He₃⁵⁺ as a scalene triangle: a two-sided bound from Temple's inequality, with the next level bounded by Sturmians

An electron moves around these fixed nuclei, with positions (x, y, z) in bohr:
  1: charge 2 at (−0.377, 0.034, 0)
  2: charge 2 at (0.114, 0.378, 0)
  3: charge 2 at (0.262, −0.413, 0)
E is the ground-state energy. In atomic units, without the constant repulsion between the nuclei, H = −∇²/2 + V, where V is the sum over the nuclei of −(charge)/(distance from the nucleus). Write Δ for ∇².
A variational calculation with many Gaussians gives E ≈ −8.348 (computed). It guides the search, but the proof does not rely on it. The task is to bound E from both sides, without a basis set. Proved bounds are rounded outwards at each step, and the window comes from the printed bounds.

Let E₁ be the next level among states that are even in z, as the lowest one is. On these states (H − E)(H − E₁) ≥ 0, as no level lies between. For a trial state with mean ⟨H⟩ < E₁ and variance σ² = ⟨H²⟩ − ⟨H⟩², that gives
  ⟨H⟩ − σ²/(E₁ − ⟨H⟩) ≤ E ≤ ⟨H⟩ (Temple's inequality).
E₁ may be replaced by a proved lower bound that is still above ⟨H⟩, but not by a variational estimate, which is too high. So first bound E₁ from below.

Let T = (k² − ∇²)/2. By the Birman–Schwinger principle, H has as many levels below −k²/2 as −kT⁻¹V has eigenvalues above k. For one nucleus of charge Z, that operator's eigenvalues are Z/n, and its eigenfunctions are the Sturmians of shell n, which are hydrogen-like orbitals that all have the exponent k. Keep the shells n ≤ N on each nucleus, and raise its other eigenvalues to Z/(N + 1). In the inner product ⟨f|T|g⟩, that gives
  −kT⁻¹V ≤ C + F,
where the number C is the sum of Z/(N + 1) over the nuclei, and F is the sum of Z(1/n − 1/(N + 1)) times the projection on each shell that is kept. F has finite rank, so its eigenvalues are those of a small matrix of the Sturmians' overlaps. These are polynomials times exponentials, such as (1 + kR) exp(−kR) for two 1s Sturmians a distance R apart. If C plus F's second largest eigenvalue on these states is at most k, then E₁ ≥ −k²/2. Each step tries one more shell on each group of nuclei, up to N = 3, and keeps the best if it gains enough. Here are the smallest such k, rounded up, as shells are added, where N is listed for the groups of nuclei {1}, {2} and {3}:
  N | size of the matrix | C | k | F's two largest eigenvalues | −k²/2, rounded down
  1, 1, 1 | 3 | 3.000 | 3.85 | 1.482, 0.848 | −7.5
  2, 1, 1 | 6 | 2.667 | 3.64 | 1.815, 0.966 | −6.7 (kept)
  1, 2, 1 | 6 | 2.667 | 3.65 | 1.810, 0.979 | −6.7
  1, 1, 2 | 6 | 2.667 | 3.76 | 1.728, 1.091 | −7.1
  3, 1, 1 | 12 | 2.500 | 3.61 | 1.979, 1.101 | −6.6
  2, 2, 1 | 9 | 2.333 | 3.4 | 2.178, 1.060 | −5.8 (kept)
  2, 1, 2 | 9 | 2.333 | 3.52 | 2.084, 1.180 | −6.2
  3, 2, 1 | 15 | 2.167 | 3.36 | 2.350, 1.186 | −5.7
  2, 3, 1 | 15 | 2.167 | 3.38 | 2.342, 1.209 | −5.8
  2, 2, 2 | 12 | 2.000 | 3.28 | 2.470, 1.272 | −5.4 (kept)
  3, 2, 2 | 18 | 1.833 | 3.23 | 2.650, 1.394 | −5.3 (kept)
  2, 3, 2 | 18 | 1.833 | 3.23 | 2.650, 1.395 | −5.3
  2, 2, 3 | 18 | 1.833 | 3.26 | 2.631, 1.418 | −5.4
One more step, not shown, raises the bound by less than 5% of its distance from the computed E, so it is not kept. At k = 3.23, the condition was verified in interval arithmetic, which proves E₁ ≥ −5.3.

Terms that are alike share a coefficient, and are written as sums:
  Σ is over all the nuclei
  Σ_A is over nucleus 1
  Σ_K is over the pair (1, 2), 0.60 apart
  Σ_L is over the pair (1, 3), 0.78 apart
  Σ_M is over the pair (2, 3), 0.80 apart
Inside a sum, a is the electron's distance from the first nucleus and b from the second. So |∇a| = 1 and Δa = 2/a, and c = ∇a·∇b is the cosine of the angle between the directions to the two nuclei. Also r² = x² + y² + z².

Now take ψ = P, with P a combination of Slater-like functions, so that Hψ = VP − ΔP/2. The variance is the mean square of Hψ/ψ − ⟨H⟩, the deviation of the local energy. The tables of regions show where that is large, but do not steer the search. Each round scans a fixed list of functions, with exponents and constants sized from the variational calculation, skipping any that are nearly combinations of those in use. Of the candidates that do not raise ⟨H⟩ too far, it keeps the one that gives the least σ². The others shown are sampled afterwards, favouring a low σ² or ⟨H⟩ but leaving out near-ties with the one kept. These rounds are only computed, and the last state is then treated rigorously.

Using the computed E, draw an exponent at random near 0.9√(−2E), and round it. Start with equal orbitals on all the nuclei, P = Σ(exp(−3.9a)).
Then ⟨H⟩ ≈ −7.90 and σ² ≈ 24. Temple's correction is about 24/2.6 ≈ 9.2.

Round 1. The variance comes from these regions:
  region | probability | share of σ² | mean deviation there
  within 0.2 of nucleus 1 | 6% | 26% | 5
  within 0.2 of nucleus 2 | 6% | 26% | 6
  within 0.2 of nucleus 3 | 5% | 34% | 8
  in between | 82% | 14% | −1.3
  over 1 from every nucleus | 1% | under 0.5% | −0.9
Some of the candidates have these Laplacians:
  f = Σ_L((a − b) exp(−3.9a)), Δf = Σ_L((2/a − 7.8(a − b)/a − 2/b + 7.8(c − 1) + 15.21(a − b)) exp(−3.9a)).
  f = Σ_L(exp(−1.95a − 3.9b)), Δf = Σ_L((−3.9/a − 7.8/b + 3.8025(5 + 4c)) exp(−1.95a − 3.9b)).
  f = exp(−3.9√(0.5 + r²)), Δf = (15.21r²/(0.5 + r²) + 3.9r²/((0.5 + r²)√(0.5 + r²)) − 11.7/√(0.5 + r²)) exp(−3.9√(0.5 + r²)).
  f = exp(−3.9√(0.2 + r²)), Δf = (15.21r²/(0.2 + r²) + 3.9r²/((0.2 + r²)√(0.2 + r²)) − 11.7/√(0.2 + r²)) exp(−3.9√(0.2 + r²)).
  f = exp(−6√(0.5 + r²)), Δf = (36r²/(0.5 + r²) + 6r²/((0.5 + r²)√(0.5 + r²)) − 18/√(0.5 + r²)) exp(−6√(0.5 + r²)).
  f = Σ_L(b² exp(−3.9a)), Δf = Σ_L((6 − 7.8b²/a + 15.21b² − 15.6bc) exp(−3.9a)).
  f = Σ_L((b² − a²) exp(−10b)), Δf = Σ_L((20a²/b − 60b − 100a² + 40ac + 100b²) exp(−10b)).
With the coefficients that minimize σ² for each of the 90 candidates, the results include:
  function | its coefficient | ⟨H⟩ | σ²
  Σ_L((a − b) exp(−3.9a)) | 0.56 | −7.905 | 19.2
  Σ_L(exp(−1.95a − 3.9b)) | no gain (meaning under about 1%)
  exp(−3.9√(0.5 + r²)) | 16 | −8.305 | 0.580
  exp(−3.9√(0.2 + r²)) | 6.4 | −8.306 | 0.941
  exp(−6√(0.5 + r²)) | 77 | −8.223 | 1.72
  Σ_L(b² exp(−3.9a)) | 0.42 | −7.861 | 23.3
  Σ_L((b² − a²) exp(−10b)) | 0.45 | −7.995 | 17.3
Keep exp(−3.9√(0.5 + r²)). Rounded, P = Σ(exp(−3.9a)) + 16 exp(−3.9√(0.5 + r²)).
Then ⟨H⟩ ≈ −8.30 and σ² ≈ 0.58. Temple's correction is about 0.58/3.0 ≈ 0.19.

Round 2. The variance comes from these regions:
  region | probability | share of σ² | mean deviation there
  within 0.2 of nucleus 1 | 4% | 16% | −1.3
  within 0.2 of nucleus 2 | 4% | 14% | −1.1
  within 0.2 of nucleus 3 | 3% | 18% | 0.3
  in between | 87% | 51% | 0.1
  over 1 from every nucleus | 2% | 1% | 0.44
Some of the candidates have these Laplacians:
  f = Σ_M(ab exp(−3a − 3b)), Δf = Σ_M((2a/b + 2b/a − 6a(2 + c) − 6b(2 + c) + 2c + 18ab(1 + c)) exp(−3a − 3b)).
  f = Σ_L((b − a) exp(−3.9b)), Δf = Σ_L((−2/a + 2/b − 7.8(b − a)/b + 7.8(c − 1) + 15.21(b − a)) exp(−3.9b)).
  f = Σ_K(exp(−1.95a − 1.95b)), Δf = Σ_K((−3.9/a − 3.9/b + 7.605(1 + c)) exp(−1.95a − 1.95b)).
  f = Σ_K(exp(−5a − 5b)), Δf = Σ_K((−10/a − 10/b + 50 + 50c) exp(−5a − 5b)).
With the coefficients that minimize σ² for each of the 89 candidates, the results include:
  function | its coefficient | ⟨H⟩ | σ²
  Σ_M(ab exp(−3a − 3b)) | 3.1 | −8.304 | 0.565
  Σ_L((b − a) exp(−3.9b)) | 0.23 | −8.315 | 0.471
  Σ_K(exp(−1.95a − 1.95b)) | 2.2 | −8.337 | 0.209
  Σ_K(exp(−5a − 5b)) | 2.4 | −8.315 | 0.435
Keep Σ_K(exp(−1.95a − 1.95b)). Rounded, P = Σ(exp(−3.9a)) + 15 exp(−3.9√(0.5 + r²)) + 2 Σ_K(exp(−1.95a − 1.95b)).
Then ⟨H⟩ ≈ −8.338 and σ² ≈ 0.21. Temple's correction is about 0.21/3.0 ≈ 0.070.

Round 3. The variance comes from these regions:
  region | probability | share of σ² | mean deviation there
  within 0.2 of nucleus 1 | 5% | 10% | −0.4
  within 0.2 of nucleus 2 | 4% | 9% | −0.3
  within 0.2 of nucleus 3 | 2% | 30% | −0.5
  in between | 87% | 50% | 0.04
  over 1 from every nucleus | 2% | 1% | 0.32
Some of the candidates have these Laplacians:
  f = Σ_L(ab exp(−5a − 5b)), Δf = Σ_L((2a/b + 2b/a − 10a(2 + c) − 10b(2 + c) + 2c + 50ab(1 + c)) exp(−5a − 5b)).
  f = Σ_K(exp(−1.95a − 3.9b)), Δf = Σ_K((−3.9/a − 7.8/b + 3.8025(5 + 4c)) exp(−1.95a − 3.9b)).
  f = Σ_L(a² exp(−3.9b)), Δf = Σ_L((6 − 7.8a²/b + 15.21a² − 15.6ac) exp(−3.9b)).
  f = z² exp(−3.9√(0.5 + r²))/(0.5 + r²), Δf = (2/(0.5 + r²) − 27.3z²/((0.5 + r²)√(0.5 + r²)) − 14z²/(0.5 + r²)² + 15.21r²z²/(0.5 + r²)² + 19.5r²z²/((0.5 + r²)²√(0.5 + r²)) + 8r²z²/(0.5 + r²)³) exp(−3.9√(0.5 + r²)).
With the coefficients that minimize σ² for each of the 88 candidates, the results include:
  function | its coefficient | ⟨H⟩ | σ²
  Σ_L(ab exp(−5a − 5b)) | 28 | −8.343 | 0.152
  Σ_K(exp(−1.95a − 3.9b)) | no gain
  Σ_L(a² exp(−3.9b)) | −0.21 | −8.336 | 0.178
  z² exp(−3.9√(0.5 + r²))/(0.5 + r²) | −6.3 | −8.343 | 0.132
Keep z² exp(−3.9√(0.5 + r²))/(0.5 + r²). Rounded, P = Σ(exp(−3.9a)) + 16 exp(−3.9√(0.5 + r²)) + 2 Σ_K(exp(−1.95a − 1.95b)) − 6z² exp(−3.9√(0.5 + r²))/(0.5 + r²).
Then ⟨H⟩ ≈ −8.343 and σ² ≈ 0.13. Temple's correction is about 0.13/3.0 ≈ 0.043.

Round 4. The variance comes from these regions:
  region | probability | share of σ² | mean deviation there
  within 0.2 of nucleus 1 | 5% | 11% | −0.4
  within 0.2 of nucleus 2 | 4% | 9% | −0.3
  within 0.2 of nucleus 3 | 2% | 37% | −0.5
  in between | 87% | 42% | 0.05
  over 1 from every nucleus | 2% | 1% | 0.12
Some of the candidates have these Laplacians:
  f = Σ_K(b exp(−3.9a)), Δf = Σ_K((2/b − 7.8b/a + 15.21b − 7.8c) exp(−3.9a)).
  f = Σ_K((b² − a²) exp(−6b)), Δf = Σ_K((12a²/b − 36b − 36a² + 24ac + 36b²) exp(−6b)).
With the coefficients that minimize σ² for each of the 87 candidates, the results include:
  function | its coefficient | ⟨H⟩ | σ²
  Σ_L((b − a) exp(−3.9b)) | 0.13 | −8.344 | 0.111
  Σ_K(b exp(−3.9a)) | 0.066 | −8.343 | 0.130
  Σ_L((b² − a²) exp(−10b)) | 0.11 | −8.344 | 0.0971
  Σ_L(ab exp(−5a − 5b)) | 18 | −8.345 | 0.113
  Σ_K((b² − a²) exp(−6b)) | no gain
Keep Σ_L((b² − a²) exp(−10b)). Rounded, P = Σ(exp(−3.9a)) + 15 exp(−3.9√(0.5 + r²)) + 1.6 Σ_K(exp(−1.95a − 1.95b)) − 6z² exp(−3.9√(0.5 + r²))/(0.5 + r²) + 0.1 Σ_L((b² − a²) exp(−10b)).
Then ⟨H⟩ ≈ −8.344 and σ² ≈ 0.099. Temple's correction is about 0.099/3.0 ≈ 0.033.

Round 5. The variance comes from these regions:
  region | probability | share of σ² | mean deviation there
  within 0.2 of nucleus 1 | 5% | 18% | −0.3
  within 0.2 of nucleus 2 | 4% | 20% | −0.2
  within 0.2 of nucleus 3 | 2% | 18% | −0.4
  in between | 87% | 43% | 0.03
  over 1 from every nucleus | 2% | 1% | 0.11
Some of the candidates have these Laplacians:
  f = Σ_L(exp(−3a − 3b)), Δf = Σ_L((−6/a − 6/b + 18 + 18c) exp(−3a − 3b)).
  f = Σ_M((a − b) exp(−3.9a)), Δf = Σ_M((2/a − 7.8(a − b)/a − 2/b + 7.8(c − 1) + 15.21(a − b)) exp(−3.9a)).
  f = Σ_A(a² exp(−6a)), Δf = Σ_A((6 − 36a + 36a²) exp(−6a)).
  f = Σ_K(exp(−3.12a − 0.78b)), Δf = Σ_K((−6.24/a − 1.56/b + 0.6084(17 + 8c)) exp(−3.12a − 0.78b)).
With the coefficients that minimize σ² for each of the 86 candidates, the results include:
  function | its coefficient | ⟨H⟩ | σ²
  Σ_L(exp(−3a − 3b)) | 0.96 | −8.3459 | 0.0726
  Σ_M((a − b) exp(−3.9a)) | 0.073 | −8.3445 | 0.0897
  Σ_A(a² exp(−6a)) | −1.1 | −8.3443 | 0.0923
  Σ_K(exp(−3.12a − 0.78b)) | no gain
  Σ_L(exp(−1.95a − 3.9b)) | 0.90 | −8.3462 | 0.0610
Keep Σ_L(exp(−1.95a − 3.9b)). Rounded, P = Σ(exp(−3.9a)) + 15 exp(−3.9√(0.5 + r²)) + 2 Σ_K(exp(−1.95a − 1.95b)) − 4.7z² exp(−3.9√(0.5 + r²))/(0.5 + r²) + 0.2 Σ_L((b² − a²) exp(−10b)) + 0.9 Σ_L(exp(−1.95a − 3.9b)).
Then ⟨H⟩ ≈ −8.346 and σ² ≈ 0.062. Temple's correction is about 0.062/3.0 ≈ 0.021.
One more round still finds a gain, but only five rounds were planned, so stop here.

For the last state kept, integration with interval arithmetic on boxes, with separate bounds at the nuclei and far away, gives −8.3479 ≤ ⟨H⟩ ≤ −8.3447 and σ² ≤ 0.0628. Temple's correction is at most 0.0628/3.04 ≤ 0.0207, which proves −8.3686 ≤ E ≤ −8.3447, a window of 0.024.